The Hartree–Fock weight in HPN, from energy moments

HPN lies in the yz plane, with z pointing from P to N and H on the +y side. It has P–H = 1.46 Å, P–N = 1.57 Å and ∠HPN = 100°. Ĥ is the Coulomb Hamiltonian of 9 electrons (14 more are frozen) in 8 orbitals: 7a′² 8a′² 9a′² 2a″² 10a′¹ of Hartree–Fock (ROHF) in cc-pVDZ, and the 3 virtual combinations closest to the STO-3G space. Its rounded integrals define a finite-basis problem, not the continuum one. Energies are in mEh, with totals counted from E(ROHF) = −395.684 Eh. The spin-averaged Fock levels are 7a′ −733 (51% on P), 8a′ −526 (50% on N), 9a′ −451 (69% on P), 2a″ −430 (57% on N), 10a′ −174 (93% on N), 3a″ 145 (57% on P), 11a′ 400 (59% on P) and 12a′ 542 (61% on P). Percentages are uncertified weights of orbitals on atoms and, below, of vectors in excitations i → a of the ROHF determinant (only the largest are listed).

ψ is the lowest of 1204 ²A′ states (in Cs), with energy E₀. Bound w = |⟨Φ|ψ⟩|², for the ROHF determinant Φ, from its Lanczos coefficients a_k (diagonal) and b_k, which encode its energy moments, and a sharp floor under the second level. Bounds are rounded outwards. Widths are taken from the printed bounds; other table entries, intermediate steps and diagnostics use unrounded values.

As exceptions, (V/D)², the share of the variance and the share of the slack come from the printed numbers.

The second ²A′ level (54% 9a′ → 10a′), rounded down, is β = 33. A verified Cholesky factorization of Ĥ − β plus a rank-one term proves that only ψ lies below it (this step needs the whole matrix, and is not timed below). So w is Φ's whole weight below 33. These are the heaviest excitations in ψ, each with the norm V and mean energy D of its part of ĤΦ, and the first-order weight (V/D)² (all uncertified):
excitation | coupling V | energy D | (V/D)² | weight in ψ
2a″² → 3a″² | 136 | 581 | 0.055 | 0.029
9a′ → 10a′ | 0 | – | 0 | 0.0086
2a″ → 3a″ | 18 | 170 | 0.011 | 0.0078
9a′ 2a″ → 10a′ 3a″ | 51 | 608 | 0.0070 | 0.0057
9a′ 2a″ → 3a″ 12a′ | 115 | 1085 | 0.011 | 0.0053

Their V² make up 37% of the variance, b₁² = 305.10². With a₁ = 0, Cantelli's inequality gives w ≥ 33²/(33² + 305.10²) ≈ 0.011. Next, a₂ = 1309.09, so the Ritz values are 654.545 ∓ √(654.545² + 305.10²) = −67.62 and 1376.71. As E₀ is below the first, averaging (Ĥ − 1376.71)² in Φ gives w ≤ (305.10² + 1376.71²)/1444.33² ≈ 0.954 (Gauss). For the other side, the pivots of the Lanczos matrix minus β start from d₁ = −33, with d₂ = 1309.09 − 33 + 305.10²/33 = 4096.9. Closing the chain with a* = β + b₂²/d₂ = 33 + 617.17²/4096.9 = 126.0 makes β an eigenvalue, with the levels −219.2, 33 and 1621.2 (Gauss–Radau) and the lowest eigenvector (1, −0.7184, 1.2845). No spectrum with these moments has less weight below β (Chebyshev–Markov–Stieltjes), so w ≥ 1/(1 + 0.7184² + 1.2845²) ≈ 0.315.

Repeating this for 10 steps (6 ms to find a_k and b_k), the lowest levels also enclose E₀ (Lehmann, Ritz). The last column uses the uncertified w = 0.90042:
k | a_k | b_k | d_k | a* | E₀ ≥ | E₀ ≤ | w ≥ | w ≤ | width/(1 − w)
1 | 0 | 305 | −33 | −2788 | −2820.9 | 0 | 0.011 | 1 | 9.9
2 | 1309 | 617 | 4097 | 126 | −219.2 | −67.6 | 0.315 | 0.954 | 6.4
3 | 2110 | 1065 | 1984 | 604 | −112.5 | −76.8 | 0.649 | 0.936 | 2.9
4 | 2281 | 1309 | 1677 | 1055 | −94.1 | −79.8 | 0.781 | 0.927 | 1.5
5 | 2572 | 1173 | 1517 | 940 | −87.7 | −81.5 | 0.844 | 0.919 | 0.75
6 | 2374 | 1433 | 1434 | 1466 | −85.7 | −82.3 | 0.866 | 0.914 | 0.48
7 | 3124 | 1512 | 1658 | 1412 | −84.8 | −82.8 | 0.879 | 0.909 | 0.30
8 | 2956 | 1328 | 1544 | 1176 | −84.17 | −83.20 | 0.887 | 0.906 | 0.19
9 | 2510 | 1097 | 1334 | 935 | −83.86 | −83.39 | 0.8932 | 0.9027 | 0.095
10 | 2518 | 1101 | 1583 | 798 | −83.67 | −83.46 | 0.8970 | 0.9016 | 0.046

At k = 3, 88% of the slack is in the lower bound, whose spectrum puts 0.30 at 33. The true second level has 0.0027, and the heaviest excited levels have 0.0047 at 112 (35% 8a′ → 10a′), 0.021 at 142 (69% 2a″ → 3a″) and 0.0041 at 561 (13% 2a″² → 3a″²), uncertified. Lowering β to −25 or −60 would leave w ≥ 0.314 or 0.034. Knowing E₀ = −83.52 would give Eckart's w ≥ 33/116.52 ≈ 0.283, and Gordon's w ≤ 1/(1 + (83.52/305.10)²) ≈ 0.931, and then [0.805, 0.918] at k = 2, [0.867, 0.910] at k = 3 and [0.884, 0.906] at k = 4.

Varying ∠HPN, with new orbitals each time:
∠HPN | b₁ | a₂ | b₂ | β | w ≥ (Cantelli) | w at k = 2 | w later | heaviest excitation
90° | 305 | 1302 | 609 | 42 | 0.018 | [0.359, 0.953] | [0.9017, 0.9050] at k = 10 | 3.0% 2a″² → 3a″²
100° | 305 | 1309 | 617 | 33 | 0.011 | [0.315, 0.954] | [0.8970, 0.9016] at k = 10 | 2.9% 2a″² → 3a″²
120° | 312 | 1321 | 642 | 24 | 0.005 | [0.264, 0.953] | [0.8794, 0.8842] at k = 11 | 2.7% 2a″² → 3a″²
140° | 330 | 1327 | 680 | 20 | 0.003 | [0.236, 0.948] | [0.8459, 0.8496] at k = 12 | 3.9% 9a′ → 10a′
160° | 376 | 1370 | 732 | 22 | 0.003 | [0.243, 0.939] | [0.8683, 0.8725] at k = 10 | 2.3% 2a″² → 3a″²

So w is lower at 140° than at any other value shown.